Boundary terms in a cluster bound for the spinless model with two repulsions on the diamond chain with flux π at n = 1/2

Spinless fermions move on an infinite one-dimensional lattice with sites A, B and C in each cell. Each cell's bonds, with the far end's cell offset in brackets, are of three types:
  α: A–B, A–C, B–A(1), with t = 1, V = 1; C–A(1), with t = −1, V = 1
  β (farther pairs): B–C, with t = 0, V = 0.25
  γ (farther pairs): A–A(1), with t = 0, V = 0.25
Coordination numbers are 6 for A, and 3 for B and C.

  H = Σ_bonds [−t T_ij + V q_i q_j],

with T_ij = c†_i c_j + h.c. and q_i = n_i − ½. There are n = 1/2 fermions per site, or 3/2 per cell, and e is the ground-state energy per site.

Take the cluster A0 B0 C0 A1 B1 C1, with sites numbered 1 to 6 in that order. Sites are named by position, so B1 is site B of cell 1. Which equalities between the means of equivalent operators raise its lower bound on e most, starting from equal weights?

Bounds are rounded outwards (lower ones down, upper ones up). Gaps and percentages come from the printed numbers.

Averaging a ground state over the lattice's symmetries keeps its energy and gives equivalent terms equal means. The equivalent sites are B ~ C. Symmetries may change signs of c, so within a type a hopping on a bond of opposite t counts with a minus sign. So if a cluster operator h has the same total coefficient, for each type of term, as one cell of H, then 3e = ⟨h⟩, which is at least the lowest level λ of h over all sectors of particle number. Particle–hole symmetry makes a chemical potential unnecessary. A cluster's means refer to the lowest state of h, or to a mixture if there are several. The cluster has the bonds α 12 13 24 34 45 46, β 23 56, γ 14. Equal weights give
  h = −(2/3)(T_12 + T_13 + T_24 + T_45 + T_46) + (2/3) T_34 + (2/3)(q_1 q_2 + q_1 q_3 + q_2 q_4 + q_3 q_4 + q_4 q_5 + q_4 q_6) + 0.125(q_2 q_3 + q_5 q_6) + 0.25 q_1 q_4,
and e ≥ −0.88183. The largest sector has 20 states. Some of the means that should agree are (uncertified)
  T_12 0.700, T_13 0.700, T_24 0.474, −T_34 0.474, T_45 0.493, T_46 0.493;
  q_1 q_2 −0.142, q_1 q_3 −0.142, q_2 q_4 −0.088, q_3 q_4 −0.088, q_4 q_5 −0.109, q_4 q_6 −0.109;
  q_2 q_3 0.033, q_5 q_6 0.152.

Upper bounds come from trial states. Uncorrelated sites, filled at random, have energy 0. A Hartree–Fock state in a quadrupled cell (densities that differ by up to 0.56 on equivalent sites) gives e ≤ −0.75472. Matrix-product states of bond dimension 16 and 40 give e ≤ −0.75925 and −0.76345. A gap is the distance from a lower bound to −0.76345, relative to the energy 0.76345 gained over the uncorrelated sites.

If operators F and G are equivalent in the lattice, a multiple of F − G may be added to h, and the best one forces ⟨F⟩ = ⟨G⟩. The sign changes can also make a mean vanish. Such operators are left out here, although forcing them to zero may gain more than any of these relations. For the five types of operator whose means disagree most, among simple ones on up to three orbitals, imposing just the most violated relation gives
  T_12 + T_34, with mean 0.226: e ≥ −0.86297;
  −q_5 T_23 − q_3 T_56, with mean 0.139: e ≥ −0.88048;
  q_4 T_56 − q_1 T_23, with mean 0.119: e ≥ −0.87159;
  q_5 q_6 − q_2 q_3, with mean 0.119: e ≥ −0.88072;
  q_5 T_36 + q_3 T_25, with mean 0.093: e ≥ −0.88072.
Each step below makes such trials and keeps the best, reoptimizing all coefficients. An arrow is a translation, and ~ another symmetry.
step | F | G | their sites | ⟨F⟩, ⟨G⟩ before | both after | lower bound | its rise as a share of the starting gap
1 | T_12 | −T_34 | A0 B0 ~ C0 A1 | 0.700, 0.474 | 0.541 | −0.86297 | 16%
2 | T_13 | T_45 | A0 C0 ~ A1 B1 | 0.787, 0.448 | 0.609 | −0.83211 | 26%
3 | q_2 q_4 | q_1 q_2 | B0 A1 ~ A0 B0 | −0.072, −0.174 | −0.083 | −0.80827 | 20%
4 | T_45 | T_46 | A1 B1 ~ A1 C1 | 0.655, 0.322 | 0.506 | −0.78869 | 17%
5 | T_12 | T_24 | A0 B0 ~ B0 A1 | 0.520, 0.395 | 0.468 | −0.78565 | 2.6%
6 | q_3 q_4 | q_1 q_3 | C0 A1 ~ A0 C0 | −0.083, −0.178 | −0.113 | −0.77343 | 10%
7 | q_6 T_35 | q_2 T_35 | C1 C0 B1 ~ B0 C0 B1 | 0.091, 0.047 | 0.047 | −0.77250 | 0.8%
8 | q_4 T_56 | q_1 T_23 | A1 B1 C1 → A0 B0 C0 | −0.091, −0.123 | −0.099 | −0.77141 | 0.9%
9 | q_4 q_6 | q_2 q_4 | A1 C1 ~ B0 A1 | −0.098, −0.109 | −0.106 | −0.77095 | 0.4%
10 | −q_5 T_26 | −q_3 T_26 | B1 B0 C1 ~ C0 B0 C1 | 0.065, 0.036 | 0.044 | −0.77075 | 0.2%
11 | q_4 q_5 | q_3 q_4 | A1 B1 ~ C0 A1 | −0.102, −0.107 | −0.105 | −0.77057 | 0.2%
12 | −q_6 T_25 | −q_3 T_25 | C1 B0 B1 ~ C0 B0 B1 | 0.048, 0.042 | 0.044 | −0.77055 | 0.02%

At step 6 the largest mismatch, 0.112 between −q_5 T_23 and q_2 T_56, would have gained 0.00108, against 0.01222 for the one kept. Steps 7, 8, 10 and 12 bring in operators that h did not contain. Rounded to three decimals, the final certificate adds to h
  0.296(T_12 + T_34) + 0.588(T_13 − T_45) + 0.629(q_2 q_4 − q_1 q_2) + 0.293(T_45 − T_46) + 0.3(T_12 − T_24) + 0.652(q_3 q_4 − q_1 q_3) + 0.055(q_6 T_35 − q_2 T_35) + 0.206(q_4 T_56 − q_1 T_23) + 0.215(q_4 q_6 − q_2 q_4) + 0.052(−q_5 T_26 + q_3 T_26) + 0.213(q_4 q_5 − q_3 q_4) + 0.019(−q_6 T_25 + q_3 T_25).
With 0, 1, 2, … fermions the lowest levels are about 1.12, −2.312, −2.312, −2.312, −2.312, −2.312, 1.12. The proved minimum gives e ≥ −2.31233/3 ≥ −0.77078. A separate certificate, not shown, has less rounded coefficients, and its own minimum over all particle numbers gives −0.77055.

Optimizing the weights of H's terms imposes 11 relations and gives −0.77169. Whole families add to that:
family | more relations | lower bound | share of that gap closed
+ q_k T_ij | 17 | −0.77042 | 15%
+ the families on up to two orbitals together | 4 | −0.77169 | 0%
+ the families on up to three orbitals together | 21 | −0.77042 | 15%
The single family's largest mismatch at the optimized weights is q_4 T_56 −0.096 against q_1 T_23 −0.118.
The families T_ij and q_i q_j, with four relations in all, gain next to nothing alone and have no row. The last row took <0.1 s from a warm start, and the twelve chosen relations reach 99.9% of its gain over their starting point.

The gap 0.00697 of the best bound splits among the terms of H by the difference of their uncertified means (each T as on the first bond of its type):
term | coefficient per site | mean in the bound | in the best trial state | part of the gap
T_ij on α bonds | −4/3 | 0.4811 | 0.4876 | −0.0087
q_i q_j on α bonds | 4/3 | −0.1043 | −0.0897 | 0.0195
q_i q_j on β bonds | 1/12 | 0.0945 | 0.0580 | −0.0030
q_i q_j on γ bonds | 1/12 | 0.0266 | 0.0168 | −0.0008

Result: −0.77042 ≤ e ≤ −0.76345, a gap of 0.91%. The lower bound comes from adding the family q_k T_ij, by a separate certificate that is not shown. The best mean-field energy found, −0.75472, is too high by 0.00873 to 0.01570.